Ground-space overlaps and the gap of a 4-state chain with a matrix-product ground state

On an infinite chain with the states |0⟩, |1⟩, |2⟩, |3⟩, Ω has amplitudes ⋯A(s₁)A(s₂)⋯, where
A(0) = [[0,2], [2,0]]
A(1) = [[2,0], [0,−1]]
A(2) = [[1,0], [0,3]]
A(3) = [[0,3], [2,0]]
In H = Σhᵢ, each h projects 2 adjacent sites on the kernel of their density matrix in Ω. Bound the bulk gap Δ.

All bounds are rounded outwards (lower ones down, upper ones up). Percentages come from the printed bounds.

The entries of A(s₁)A(s₂) give the 2-site states that occur in Ω:
(1,1): 4|00⟩ + 4|03⟩ + 4|11⟩ + 2|12⟩ + 2|21⟩ + |22⟩ + 6|30⟩ + 6|33⟩
(1,2): −2|01⟩ + 6|02⟩ + 4|10⟩ + 6|13⟩ + 2|20⟩ + 3|23⟩ − 3|31⟩ + 9|32⟩
(2,1): 4|01⟩ + 2|02⟩ − 2|10⟩ − 2|13⟩ + 6|20⟩ + 6|23⟩ + 4|31⟩ + 2|32⟩
(2,2): 4|00⟩ + 6|03⟩ + |11⟩ − 3|12⟩ − 3|21⟩ + 9|22⟩ + 4|30⟩ + 6|33⟩
They span 4 of 16 dimensions. Products of length 1 span all 2×2 matrices and 2 sites have exactly 4 zero-energy states. So on any longer stretch those differ only by their end indices, and Ω is the infinite chain's only one.

Lower bounds. Let εₘ be the least nonzero level of m consecutive terms with open ends. Terms more than 1 apart commute, so their products are ≥ 0, and ‖h‖ ≤ 1. Squaring the block and adding its translates, as Knabe did, then gives Δ ≥ (mεₘ − 1)/(m − 1), which no length below makes positive. Gosset and Mozgunov's weights j(m + 1 − j) on the terms give (25/21)(ε₄ − 1/5) at m = 4. A semidefinite program also finds a γ for which H² − γH splits into positive m-term pieces and positive distant products, so Δ ≥ γ.
m | largest matrix | εₘ ≥ | Gosset–Mozgunov | unknowns in the program | γ | seconds
2 | 32 | 0.2760 | none | 42 | fails (≈ −0.061) | 0.02
3 | 128 | 0.2606 | none | 930 | 0.0722 | 0.8
4 | 512 | 0.2066 | 0.00785 | – | not run | 0.3

The transfer map E(X) = ΣA(s)XA(s)ᵀ is [[5,13], [8,10]] on X₁₁,X₂₂ and [[1,10], [10,1]] on X₁₂,X₂₁. From (x + 9)(x + 3)(x − 11)(x − 18) = 0 its top eigenvalue is λ = 18, with left eigenvector L = diag(8, 13) and right R = diag(1, 1). The next in modulus is 11, so the correlation length is 2.03.

Inner products of n-site ground states are entries of Eⁿ, here block by block:
E²: [[129,195], [120,204]]; [[101,20], [20,101]]
E³: [[2205,3627], [2232,3600]]; [[301,1030], [1030,301]]
E⁴: [[40041,64935], [39960,65016]]; [[10601,4040], [4040,10601]]
They fix δ = ‖G_XY G_YZ − G_XYZ‖, where G projects on the zero-energy states of adjacent stretches X, Y, Z. Following Fannes, Nachtergaele and Werner, cover the chain by blocks XY of m terms, s = |X| = |Z| sites apart. Each is at least εₘ(1 − G), and those projectors add up to an operator with gap at least 1 − 2δ. Averaging over the s placements gives Δ ≥ (s/m)εₘ(1 − 2δ):
2+1+2 sites: δ ≤ 0.702, no bound
2+2+2 sites: δ ≤ 0.335, Δ ≥ (2/3)·0.2606·0.33 ≥ 0.0573
3+2+3 sites: δ ≤ 0.36, Δ ≥ (3/4)·0.2066·0.28 ≥ 0.0433
Nachtergaele's martingale method instead sorts an excitation by the leftmost site Z at which it leaves the ground space. If YZ has n sites and m terms, X is infinite and δ√n < 1, then Δ ≥ εₘ(1 − δ√n)²/m:
∞+2+1 sites: δ ≤ 0.311, δ√3 ≤ 0.539, Δ ≥ 0.2760·0.461²/2 ≥ 0.0293
∞+3+1 sites: δ ≤ 0.22, δ√4 ≤ 0.44, Δ ≥ 0.2606·0.56²/3 ≥ 0.0272
∞+4+1 sites: δ ≤ 0.113, δ√5 ≤ 0.253, Δ ≥ 0.2066·0.747²/4 ≥ 0.0288

One site has density matrix [[84,0,0,100], [0,45,−23,0], [0,−23,125,0], [100,0,0,124]]/378. A single mode Σₓe^(ikx)(Oₓ − ⟨O⟩)Ω is orthogonal to Ω, so Δ is at most its energy f/S, where f and S are the Fourier sums over all x of ⟨O₀†HOₓ⟩ and of the connected Cₓ = ⟨O₀†Oₓ⟩. Cₓ and S come from unrounded values. The 9 best distinct bounds from the |s⟩⟨t|, with k the best multiple of π/2 or π/3 for each O:
O | ⟨O⟩ | C₀, C₁, C₂ | f | k | S | Δ ≤
|0⟩⟨1| | 0 | 5/42, −2/81, 68/5103 | 0.1683 − 0.01393 cos k | π | 0.2202 | 0.828
|0⟩⟨2| | 0 | 125/378, 1/27, 0.0429 | 0.4592 + 0.009983 cos k | 0 | 0.5906 | 0.795
|1⟩⟨3| | 0 | 62/189, −62/1701, 0.0200 | 0.4695 + 0.008609 cos k | π | 0.4783 | 0.964
|2⟩⟨0| | 0 | 2/9, 1/27, 0.0429 | 0.199 − 0.000265 cos k | 0 | 0.482 | 0.413
|2⟩⟨1| | −23/378 | 0.115, 0.0182, −0.00303 | 0.1173 + 0.05394 cos k | π | 209/2916 | 0.885
|2⟩⟨2| | 125/378 | 0.221, 0.0466, −0.00776 | 0.2357 + 0.01887 cos k | 0 | 0.3012 | 0.846
|2⟩⟨3| | 0 | 62/189, 31/567, 328/5103 | 0.294 − 0.00226 cos k | 0 | 946/1323 | 0.409
|3⟩⟨1| | 0 | 5/42, −62/1701, 0.0200 | 0.1369 − 0.01810 cos k | π | 0.2693 | 0.576
|3⟩⟨2| | 0 | 125/378, 31/567, 328/5103 | 0.3666 + 0.01142 cos k | 0 | 211/294 | 0.527
Optimizing a plane wave of one tensor that replaces the A's on 1, 2, 3, 4 sites (12, 48, 192, 768 parameters, 3 s) gives Δ ≤ 0.0903, 0.0896, 0.0894, 0.0894 at k = 0.

So 0.0722 ≤ Δ ≤ 0.0894, a width of 19% of the upper bound. Overlapping blocks reach 64% of the upper bound, and the martingale method 33%.